Searching for the best lower bound from a fixed number of operators: one C–Se σ bond and one Se–H σ bond of methaneselenol

Methaneselenol (CH₄Se, SMILES C[SeH]). Bond lengths in Å: C–Se 1.96; Se–H6 1.45. We keep 4 electrons in 4 delocalized RHF/def2-SVP orbitals, named by their main parts, and freeze the other 40. Filled in the mean field: 1 = σ(Se–H6) + σ(C–Se), 2 = σ(Se–H6) − σ(C–Se). Empty: 3 = σ*(C–Se) + σ*(Se–H6), 4 = σ*(C–Se) − σ*(Se–H6).

Let a_p and b_p remove an up and a down electron from orbital p, and E_pq = a_p†a_q + b_p†b_q. Then H = Σ h_pq E_pq + ½ Σ (pq|rs) (E_pq E_rs − δ_qr E_ps) is defined by these rounded integrals, with h_pq = h_qp and (pq|rs) = (qp|rs) = (rs|pq). Any others are set to zero. That can drop small repulsion integrals. With that and the rounding, this H is only a model of the active space. Energies are in millihartree.
h11 = −1968, h22 = −1727, h33 = −1146, h44 = −1187, h12 = −14, h13 = 52, h14 = 76, h23 = 3, h24 = −25, h34 = −12
(11|11) = 493, (11|22) = 436, (11|33) = 379, (11|44) = 442, (22|22) = 432, (22|33) = 394, (22|44) = 400, (33|33) = 422, (33|44) = 340, (44|44) = 461
(12|12) = 129, (13|13) = 44, (14|14) = 80, (23|23) = 82, (24|24) = 63, (34|34) = 48
(11|12) = 20, (11|13) = −24, (11|14) = −21, (11|23) = −16, (11|24) = 23, (11|34) = 4, (22|12) = −6, (22|23) = −12, (22|24) = 4, (22|34) = 5, (33|12) = −61, (33|13) = 28, (33|14) = −14, (33|23) = −20, (33|24) = −37, (33|34) = 36, (44|12) = 70, (44|13) = −40, (44|14) = 11, (44|24) = 54, (44|34) = −35
(12|13) = −40, (12|14) = 26, (12|23) = 27, (12|24) = 56, (12|34) = −64, (13|14) = 8, (13|23) = −36, (13|24) = −35, (13|34) = 28, (14|23) = −43, (14|24) = 40, (14|34) = −18, (23|24) = −2, (23|34) = −31, (24|34) = −33

E₀ is the lowest energy of this finite-basis H for N↑ = 2 up and N↓ = 2 down electrons. Write u_p = a_p†a_p and d_p = b_p†b_p for the occupations. ⟨H⟩ is linear in the moments, the expectation values of normal-ordered products, which make up the reduced density matrices (RDMs). As H is real, we can take the state to be real, so that a product and its adjoint have the same moment. We also average every state over exchanging up and down, so that ⟨d1⟩ = ⟨u1⟩ and so on. Minimizing ⟨H⟩ over all values of the moments that meet a chosen set of necessary conditions is a semidefinite program, and gives a lower bound (the variational 2-RDM method, or bootstrap).

The N-representability conditions that we impose are:
- Sum rules: ⟨(N↑ − 2)X⟩ = ⟨(N↓ − 2)X⟩ = 0, where X is 1, a_p†a_q or b_p†b_q.
- Box bounds: a product of occupations has a moment between 0 and 1, and any other moment is within ±0.5.
- ⟨A†A⟩ ≥ 0 for each single operator A that is a product of one or two creators or annihilators.
- The square O†O has ⟨O†O⟩ ≥ 0 for every real combination O of the operators in a chosen basis, so that their moment matrix ⟨A†B⟩ is positive semidefinite. It has a block for each way of changing N↑ and N↓, up to exchanging them: a†a (with b†b and 1), a†b, aa, ba, a†a†, a†b†, a and a†. Complete blocks give the P (pair), Q (hole pair) and G (particle–hole) conditions.

This H is small enough to diagonalize, so we do that first. To make a trial state, we take the main kets of the exact lowest state, and optimize and round their amplitudes. This trial state, which we don't normalize, gives an upper bound. In its kets, pq creates the singlet pair a_p†b_q† + a_q†b_p†, and pp creates a_p†b_p†.
ψ = 200|11 22⟩ − 16|11 33⟩ − 11|22 44⟩ − 10|11 44⟩ − 7|12 34⟩ + 7|12 44⟩ − 6|12 33⟩ − 6|22 33⟩ + 2|33 44⟩
Its energy is U ≈ −5004.295, and its correlation energy, counted from its first ket, is 25. The orbitals hold 1.98, 1.97, 0.02 and 0.02 electrons, each rounded separately. By the gap we mean U minus the lower bound, and by a gain or loss a rise or fall of the lower bound. We also solve with complete blocks beforehand, and use that bound and E₀ to judge our progress and decide when to stop.

We start with these operators in the basis:
Complete blocks: aa, ba, a†a†, a†b†
The bound is then −5017.95.

We may add 11 operators, and want the smallest gap. We first choose them greedily. At each step we look for single operators or small groups that would rule out the current minimizer, and shortlist them, mainly by cheap estimates that use ψ. We try each candidate by solving again, and keep the one that raises the bound most per operator. Those that we show or work through are picked afterwards: the winner, and a sample that favours large gains and violations. Choices are made before rounding, and ties or very near ties are broken arbitrarily. Gains, losses and computed bounds follow from the rounded gaps, so a very small gain or loss shows as zero. Moments, matrix entries, weights and other diagnostics are each rounded from unrounded values, so they can disagree in the last digits, or show as zero when small. Numbers are computed in floating point unless they are called proved. Proved bounds are rounded outwards, and the windows between them come from the printed numbers, as do percentages. By the minimizer we mean the optimal moments, taken near their analytic centre if they aren't unique.

The dual solution is a certificate: it writes ⟨H⟩ as the bound plus nonnegative terms, such as weighted squares. A term's slack is its value in ψ, so the slacks add up to the gap and show where the bound, or ψ, falls short. In a tight certificate, an operator's square can therefore have a large weight only if the operator nearly annihilates ψ. A certificate's split into squares isn't unique, so squares that we quote in different places can come from different splits. If a square averages to −v at the minimizer, forcing it up to zero should raise the bound by about kv²/2, where k is its stiffness. A new operator often gains more than that, since it allows other squares too. One extra solve gives the stiffness of every square: 1/k = gᵀ(∇²Φ)⁻¹g, where g is the gradient of that average with respect to the independent moments, and Φ = −μ Σ log det is the interior-point solver's barrier, summed over the blocks and scalar inequalities, at the central path's point with μ = gap/200.

Step 1. The gap is 13.65. We try 23 candidates, and show 7.
Slack in each block or other part of the certificate, leaving out any that rounds to zero: single operators 2.1, aa 1.6, ba 4.3, a†a† 1.6, a†b† 4.1.
(a) The minimizer has ⟨u1u2⟩ = 0.987 (0.978 in ψ), ⟨a1†b2†b1a2⟩ = 0.011 (0.004 in ψ; coefficient 258 in ⟨H⟩, counting every term with this moment) and ⟨u1⟩ = 0.987 (0.992 in ψ). For O = a2†a1 − b2†b1,
⟨O†O⟩ = 2[⟨u1⟩ − ⟨u1u2⟩] − 2⟨a1†b2†b1a2⟩ = 0.000 − 0.022 = −0.022, against 0.017 in ψ.
Adding a2†a1 and b2†b1 would give the enlarged matrix the lowest eigenvalue −0.011, whose eigenvector's square has stiffness 18000, which suggests a gain of 1.1. They gain 1.33.
(b) The minimizer has ⟨u2d2⟩ = 0.987 (0.982 in ψ), ⟨u2⟩ = 0.987 and ⟨u1d1⟩ = 0.987. For O = a1†b1 + a2†b2,
⟨O†O⟩ = [⟨u1⟩ − ⟨u1d1⟩] + [⟨u2⟩ − ⟨u2d2⟩] − 2⟨a1†b2†b1a2⟩ = 0.000 + 0.000 − 0.022 = −0.022, against 0 in ψ.
Adding a1†b1 and a2†b2 would give eigenvalue −0.011 and stiffness 45000, so we expect 2.7. They gain 2.18.
Gains from other candidates: a1†a2 and b1†b2 → 1.36; a1†a2 and b2†b1 → 0.66; a3†a2, b2†b3 and b4†b1 → 1.30; a3†a4 and b3†b4 → 1.28; a4†a3 and b3†b4 → 0.63.
We keep a1†b1 and a2†b2. The new certificate has a1†b1 in the square of a2†b2 + 0.69 a1†b1, with weight 251.

Step 2. The gap is 11.47. We try 23 candidates, and show 7.
Terms with most slack, taking at most one from each block: the square of a1†b2 with weight 367 has 1.4; the square of b4a4 + 0.43 b3a3 + 0.2 b4a3 + 0.2 b3a4 + … with weight 371 has 1.2.
(a) The minimizer has ⟨u1u2⟩ = 0.987 (0.978 in ψ), ⟨a1†b1†b2a2⟩ = 0.0077 (0.0050 in ψ; coefficient 258 in ⟨H⟩), ⟨u1⟩ = 0.987 (0.992 in ψ) and ⟨u2⟩ = 0.987. For O = a2†a1 − b1†b2,
⟨O†O⟩ = [⟨u1⟩ − ⟨u1u2⟩] + [⟨u2⟩ − ⟨u1u2⟩] − 2⟨a1†b1†b2a2⟩ = 0.0000 + 0.0000 − 0.0154 = −0.0154, against 0.011 in ψ.
Adding a2†a1 and b1†b2 would give eigenvalue −0.0076 and stiffness 25000, so we expect 0.72. They gain 0.83.
(b) The minimizer has ⟨a1†a2†a4a3⟩ = −0.115 (0.00 in ψ; coefficient 32 in ⟨H⟩), ⟨a1†b2†b3a4⟩ = 0.106 (0.03 in ψ; coefficient −172 in ⟨H⟩), ⟨u4⟩ = 0.013, ⟨u1u4⟩ = 0.000, ⟨u2u3⟩ = 0.00, ⟨a1†b4†b1a4⟩ = 0.000 and ⟨a2†b3†b2a3⟩ = 0.00. For O = a1†a4 + b1†b4 − 0.2 a3†a2 − 0.2 b3†b2,
⟨O†O⟩ = 2[⟨u4⟩ − ⟨u1u4⟩] + 0.08[⟨u2⟩ − ⟨u2u3⟩] + 2⟨a1†b4†b1a4⟩ + 0.8⟨a1†a2†a4a3⟩ − 0.8⟨a1†b2†b3a4⟩ + 0.08⟨a2†b3†b2a3⟩ = 0.026 + 0.079 + 0.000 − 0.092 − 0.085 + 0.000 = −0.072, against 0.062 in ψ.
Adding a1†a4, a3†a2, b1†b4 and b3†b2 would give eigenvalue −0.035 and stiffness 5500, so we expect 3.4. They gain 3.13.
Gains from other candidates: a1†a2 and b2†b1 → 0.83; a1†a4, b1†b4 and b3†b2 → 1.68; a1†b2 → 0.13; a1†b3, a2†b4, a3†b1 and a4†b2 → 0.89; a2†b1 → 0.09.
We keep a1†a4, a3†a2, b1†b4 and b3†b2.

Step 3. The gap is 8.34. We try 46 candidates.
Slack by part: single operators 2.8, a†a 1.4, a†b 0.1, aa 0.4, ba 1.6, a†a† 0.3, a†b† 1.7.
Terms with most slack: the square of a1†a4 + b1†b4 − 0.11 a3†a2 − 0.11 b3†b2 with weight 68 has 1.4; the square of a1†b2 with weight 294 has 1.1.
The off-diagonal moments that lower the minimizer's energy most, relative to ψ, are ⟨a1†b2†b3a4⟩ = 0.07 (0.03 in ψ; coefficient −172 in ⟨H⟩), ⟨a1†b1†b4a4⟩ = −0.087 (−0.055 in ψ; coefficient 160 in ⟨H⟩) and ⟨a2†b2†b3a3⟩ = −0.092 (−0.079 in ψ; coefficient 164 in ⟨H⟩).
As a check, we then solve for each operator not yet in block a†a, with these gains: the constant → 0.00; u1 → 0.00; a1†a2 → 0.00; a1†a3 → 0.07; a2†a1 → 0.00; u2 → 0.00; a2†a3 → 0.41; a2†a4 → 0.03; a3†a1 → 0.05; u3 → 0.03; a3†a4 → 0.00; a4†a1 → 0.80; a4†a2 → 0.08; a4†a3 → 0.01; u4 → 0.00; d1 → 0.00; b1†b2 → 0.00; b1†b3 → 0.07; b2†b1 → 0.00; d2 → 0.00; b2†b3 → 0.41; b2†b4 → 0.03; b3†b1 → 0.05; d3 → 0.03; b3†b4 → 0.00; b4†b1 → 0.80; b4†b2 → 0.08; b4†b3 → 0.01; d4 → 0.00.
And for each not yet in block a†b: a1†b2 → 0.07; a1†b3 → 0.00; a1†b4 → 0.00; a2†b1 → 0.02; a2†b3 → 0.00; a2†b4 → 0.00; a3†b1 → 0.00; a3†b2 → 0.00; a3†b3 → 0.00; a3†b4 → 0.00; a4†b1 → 0.00; a4†b2 → 0.00; a4†b3 → 0.00; a4†b4 → 0.01.
The best of these is also the best of our candidates. We keep a4†a1. To see why b1†b4 and a4†a1 go together, note that b1†b4|22 44⟩ = a4†a1|11 22⟩. These kets have amplitudes −11 and 200 in ψ, so they cancel in b1†b4 + 0.055 a4†a1. Its square averages to 0.0024 in ψ, against 0.0055 for b1†b4 alone. The new certificate has a4†a1 in the square of b1†b4 + 0.41 a1†a4 + 0.08 a4†a1 − 0.07 a3†a2 + …, with weight 173, and its cross terms with a4†a1 supply 28 of the coefficient 160 of ⟨a1†b1†b4a4⟩ in ⟨H⟩.

Step 4. The gap is 7.54. We try 45 candidates, and show 8.
(a) The minimizer has ⟨u1d2⟩ = 0.988 (0.983 in ψ) and ⟨d2a1†a2⟩ = 0.0009 (−0.0010 in ψ; coefficient −24 in ⟨H⟩). For A = a1†b2 and B = a2†b2,
⟨A†A⟩ = ⟨u2⟩ − ⟨u1d2⟩ = 0
⟨A†B⟩ = −⟨d2a1†a2⟩ = −0.00089, ⟨B†B⟩ = ⟨u2⟩ − ⟨u2d2⟩ = 0.0008
So O = A + 0.7B has ⟨O†O⟩ = −0.00085, against 0.0074 in ψ.
Adding a1†b2 would give eigenvalue −0.00061 and stiffness 120000, so we expect 0.02. It gains 0.07.
(b) The minimizer has ⟨a1†a3†a4a2⟩ = 0.000 (0.005 in ψ; coefficient −84 in ⟨H⟩) and ⟨a1†b2†b3a4⟩ = 0.047 (0.035 in ψ; coefficient −172 in ⟨H⟩). For A = a2†a3, B = a1†a4, C = b3†b2 and D = b4†b1,
⟨A†A⟩ = ⟨u3⟩ − ⟨u2u3⟩ = 0.0120
⟨A†B⟩ = −⟨a1†a3†a4a2⟩ = 0.0004, ⟨B†B⟩ = ⟨u4⟩ − ⟨u1u4⟩ = 0.0119
⟨A†C⟩ = ⟨a2†b2†b3a3⟩ = −0.088, ⟨B†C⟩ = ⟨a1†b2†b3a4⟩ = 0.047, ⟨C†C⟩ = ⟨u2⟩ − ⟨u2u3⟩ = 0.99
⟨A†D⟩ = ⟨a1†b2†b3a4⟩ = 0.047, ⟨B†D⟩ = ⟨a1†b1†b4a4⟩ = −0.080, ⟨C†D⟩ = −⟨a1†a3†a4a2⟩ = 0.00, ⟨D†D⟩ = ⟨u1⟩ − ⟨u1u4⟩ = 0.99
So O = A − 0.9B + 0.1C − 0.1D has ⟨O†O⟩ = −0.0091, against 0.0022 in ψ.
Adding a2†a3 and b4†b1 would give eigenvalue −0.012 and stiffness 14000, so we expect 1.0. They gain 1.01, and separately they gain 0.46 and 0.33.
(c) The minimizer has ⟨u4d4⟩ = 0.012 (0.008 in ψ). For A = a4†b4 and B = a1†b1,
⟨A†A⟩ = ⟨u4⟩ − ⟨u4d4⟩ = 0
⟨A†B⟩ = −⟨a1†b4†b1a4⟩ = −0.00082, ⟨B†B⟩ = ⟨u1⟩ − ⟨u1d1⟩ = 0.0017
So O = A + 0.4B has ⟨O†O⟩ = −0.00038, against 0.0031 in ψ.
Adding a4†b4 would give eigenvalue −0.00051 and stiffness 92000, so we expect 0.01. It gains 0.04.
Gains from other candidates: a1†a3 → 0.06; a2†a3 → 0.46; a2†a3, b2†b3 and b4†b1 → 1.07; a3†a1 → 0.11; b2†b3 → 0.33.
We keep a2†a3 and b4†b1. The new certificate has b4†b1 in the square of b1†b4 − 0.86 a2†a3 + 0.71 a1†a4 + 0.11 b4†b1 + …, with weight 63.

Step 5. The gap is 6.53. We try 42 candidates, and show 12.
(a) The minimizer has ⟨u1d2⟩ = 0.988 (0.983 in ψ), ⟨a1†b1†b2a2⟩ = 0.0072 (0.0050 in ψ; coefficient 258 in ⟨H⟩), ⟨u1⟩ = 0.989 and ⟨u2⟩ = 0.988. For O = a1†b2 + a2†b1,
⟨O†O⟩ = [⟨u2⟩ − ⟨u1d2⟩] + [⟨u1⟩ − ⟨u1d2⟩] − 2⟨a1†b1†b2a2⟩ = 0.0000 + 0.0010 − 0.0144 = −0.0134, against 0.0025 in ψ.
Adding a1†b2 and a2†b1 would give eigenvalue −0.0074 and stiffness 60000, so we expect 1.6. They gain 1.83, and separately they gain 0.08 and 0.00.
(b) The minimizer has ⟨u2u4⟩ = 0.010 (0.005 in ψ) and ⟨a1†b2†b3a4⟩ = 0.061 (0.035 in ψ; coefficient −172 in ⟨H⟩). For A = a2†a4, B = a2†a3, C = b3†b2 and D = b4†b1,
⟨A†A⟩ = ⟨u4⟩ − ⟨u2u4⟩ = 0.0013
⟨A†B⟩ = ⟨a3†a4⟩ − ⟨u2a3†a4⟩ = −0.0018, ⟨B†B⟩ = ⟨u3⟩ − ⟨u2u3⟩ = 0.0113
⟨A†C⟩ = ⟨a2†b2†b4a3⟩ = 0.019, ⟨B†C⟩ = ⟨a2†b2†b3a3⟩ = −0.084, ⟨C†C⟩ = ⟨u2⟩ − ⟨u2u3⟩ = 0.99
⟨A†D⟩ = ⟨a1†b2†b4a4⟩ = −0.035, ⟨B†D⟩ = ⟨a1†b2†b3a4⟩ = 0.061, ⟨C†D⟩ = −⟨a1†a3†a4a2⟩ = −0.01, ⟨D†D⟩ = ⟨u1⟩ − ⟨u1u4⟩ = 0.99
So O = A − 0.8B − 0.1C + 0.1D has ⟨O†O⟩ = −0.0026, against 0.0054 in ψ.
Adding a2†a4 would give eigenvalue −0.0028 and stiffness 26000, so we expect 0.10. It gains 0.13.
Gains from other candidates: u1 and d2 → 0.08; a1†a3 → 0.13; a3†a1 → 0.04; a4†a2 → 0.10; b2†b3 → 0.06; b2†b4 → 0.12; d3 → 0.06; b4†b2 → 0.11; d4 → 0.02; a4†b4 → 0.05.
We keep a1†b2 and a2†b1. Since a2†b1 puts an electron into the nearly full σ(Se–H6) − σ(C–Se), it nearly annihilates ψ, and its square averages to only 0.0087 there. The new certificate has a2†b1 in the square of a1†b2 + 0.62 a2†b1 − 0.25 a1†b1 − 0.21 a2†b2, with weight 323.

With 11 operators added, the bound is −5009.00 and the gap is 4.70.

Later choices can make earlier ones redundant, so we next try swaps. We take out each of the added operators in turn, try up to 20 likely others in its place, and list the best of them. For up to seven rounds we make the best swap, unless it gains very little. After the first round, a table may show only the best swap and a random sample of the others.

Swap 1. The gap is 4.70.
take out | gap without it | put in | gap then
a1†a4 | 5.25 | b2†b3 | 4.63
a2†a3 | 5.36 | b2†b3 | 4.70
a3†a2 | 4.81 | a1†a3 | 4.32
a4†a1 | 5.37 | b2†b3 | 4.78
b1†b4 | 5.56 | b2†b3 | 4.63
b3†b2 | 5.91 | b2†b3 | 4.79
b4†b1 | 5.26 | b1†b3 | 4.62
a1†b1 | 7.66 | a1†a3 | 7.14
a1†b2 | 6.53 | b3†b1 | 6.38
a2†b1 | 6.45 | b3†b1 | 6.33
a2†b2 | 7.64 | a1†a3 | 7.16
Without a3†a2, the minimizer has ⟨a1†b1†b4a3⟩ = −0.04 (0.00 in ψ; coefficient 32 in ⟨H⟩) and ⟨a1†b2†b3a4⟩ = 0.052 (0.035 in ψ; coefficient −172 in ⟨H⟩). For A = a1†a3, B = a2†a3, C = b3†b2 and D = b4†b1,
⟨A†A⟩ = ⟨u3⟩ − ⟨u1u3⟩ = 0.0024
⟨A†B⟩ = −⟨u3a1†a2⟩ = −0.0021, ⟨B†B⟩ = ⟨u3⟩ − ⟨u2u3⟩ = 0.0126
⟨A†C⟩ = ⟨a1†b2†b3a3⟩ = 0.037, ⟨B†C⟩ = ⟨a2†b2†b3a3⟩ = −0.096, ⟨C†C⟩ = ⟨u2⟩ − ⟨u2u3⟩ = 0.99
⟨A†D⟩ = ⟨a1†b1†b4a3⟩ = −0.038, ⟨B†D⟩ = ⟨a1†b2†b3a4⟩ = 0.052, ⟨C†D⟩ = −⟨a1†a3†a4a2⟩ = −0.01, ⟨D†D⟩ = ⟨u1⟩ − ⟨u1u4⟩ = 0.99
So O = A − 0.9B − 0.1C + 0.1D has ⟨O†O⟩ = −0.0053, against 0.0092 in ψ.
We swap a3†a2 for a1†a3.

Swap 2. The gap is 4.32.
Terms with most slack: the square of a2†a3 − 0.61 a1†a3 − 0.31 b1†b4 − 0.15 a1†a4 + … with weight 181 has 0.9; the square of a1†b1† − 0.09 a1†b3† − 0.09 a3†b1† + 0.09 a4†b4† + … with weight 246 has 0.8.
take out | gap without it | put in | gap then
a1†a4 | 4.68 | b3†b1 | 4.18
a4†a1 | 5.21 | a4†a2 | 4.75
b3†b2 | 7.22 | a3†a2 | 5.85
a2†b1 | 6.50 | b3†b1 | 5.70
a2†b2 | 7.21 | b3†b1 | 6.23
We swap a1†a4 for b3†b1.

Swap 3. The gap is 4.18.
Slack by part: single operators 0.16, a†a 0.50, a†b 0.40, aa 0.45, ba 0.88, a†a† 0.45, a†b† 1.34.
take out | gap without it | put in | gap then
a1†a3 | 4.93 | a1†a4 | 4.46
a2†a3 | 8.08 | a1†a4 | 5.61
a4†a1 | 5.50 | a4†b3 | 4.79
b1†b4 | 4.62 | b2†b3 | 4.34
b3†b1 | 4.68 | a1†a4 | 4.32
b3†b2 | 7.35 | b2†b3 | 6.41
b4†b1 | 6.45 | a3†a2 | 5.40
a1†b1 | 6.53 | a1†a4 | 6.15
a1†b2 | 6.03 | a1†a4 | 5.73
a2†b1 | 5.97 | a1†a4 | 5.70
a2†b2 | 6.58 | a1†a4 | 6.23
These swaps would gain very little, if anything, so we stop.

A greedy search favours the blocks that it has already opened. So for each block that lacks more than 4 operators at the start, we also try filling it first, and using the others only once it stops gaining. In both stages we undo any last steps that gain little per operator. These are the operators picked, with the gap after each:
Block a†a first: a1†a2 and b1†b2 → 12.29; a2†a1 and b2†b1 → 11.26; a1†a4, a2†a3, b3†b2 and b4†b1 → 9.33; b4†b3 → 8.57; a4†a3 → 8.14; b3†b1 → 7.72.
Block a†b first: a1†b1 and a2†b2 → 11.47; a1†b3, a2†b4, a3†b1 and a4†b2 → 10.58; a1†b2 and a2†b1 → 9.81; a1†a4, a3†a2 and b2†b3 → 7.92.
We also try a beam search, with a tighter shortlist. It extends each basis by only its most promising candidates, and keeps the best four such bases of each size, counting those with equal gaps as one. It picks these, with the gap after each: a1†b1 and a2†b2 → 11.47; a1†b2 → 11.34; a2†b1 → 9.83; a2†a3, a4†a1 and b3†b2 → 7.95; b4†b1 → 5.93; a1†a3 → 5.22; b3†b1 → 4.62; b1†b4 → 4.18.

We can also work downwards, by completing blocks and then repeatedly dropping the new operators that the certificate needs least, until few enough are left:
blocks completed | new operators | gap with them all | left after pruning | gap
a†a | 33 | 2.978 | a1†a3, a1†a4, a2†a3, a2†a4, a3†a2, a4†a1, b1†b4, b3†b1, b3†b2, b4†b1, b4†b2 | 3.45
all | 57 | 0.828 | a3†a2, a4†a1, a4†a2, b1†b4, b2†b4, b3†b2, a1†b3, a2†b3, a3†b1, a3†b2, a4†b1 | 6.52
We also try completing block a†b, but even that doesn't beat the greedy choice, so we don't prune it.

The best choice that we kept is a1†a3, a1†a4, a2†a3, a2†a4, a3†a2, a4†a1, b1†b4, b3†b1, b3†b2, b4†b1 and b4†b2, with a gap of 3.45 against the greedy 4.70. It has 7 operators in common with the greedy choice.

Completing every block, which gives all of P, Q and G, would leave a gap of 0.828. Adding the T1 and T2 conditions as well, ⟨O†O + OO†⟩ ≥ 0 for every cubic O, would leave 0.225.

The sum-of-squares certificate for the conditions that we chose, rounded to rational numbers and verified in exact arithmetic, proves E₀ ≥ −5007.75. These are some of its main squares:
weight | operator | slack
434 | a1†a4 + 0.57 a2†a4 − 0.48 a2†a3 + 0.11 b4†b1 + … | 0.29
278 | a2†b2† + 0.46 a1†b1† + 0.18 a1†b4† + 0.18 a4†b1† + … | 0.10
235 | a1†a3 − 0.9 a2†a4 − 0.72 a2†a3 + 0.1 b3†b1 + … | 0.13
155 | b4a4 + 0.4 b4a2 + 0.4 b2a4 + 0.3 b3a3 + … | 0.08
143 | a1†b2† + 0.89 a2†b1† − 0.38 a1†b3† + 0.36 a2†b4† + … | 0.02
135 | b3a3 + 0.41 b4a3 + 0.41 b3a4 − 0.36 b4a2 + … | 0.06
Note that a1†a4|22 44⟩ = b4†b1|11 22⟩. These kets have amplitudes −11 and 200 in ψ, so they cancel in a1†a4 + 0.055 b4†b1. Its square averages to 0.0024 in ψ, against 0.0055 for a1†a4 alone.
Since a2†b2† puts an electron into the nearly full σ(Se–H6) − σ(C–Se), it nearly annihilates ψ, and its square averages to only 0.0088 there.

With the trial state, we have proved −5007.75 ≤ E₀ ≤ −5004.29, a window of 3.46, or 14% of ψ's correlation energy. Our earlier diagonalization gave E₀ ≈ −5004.52, so the lower bound is off by 3.23 and the upper by 0.23.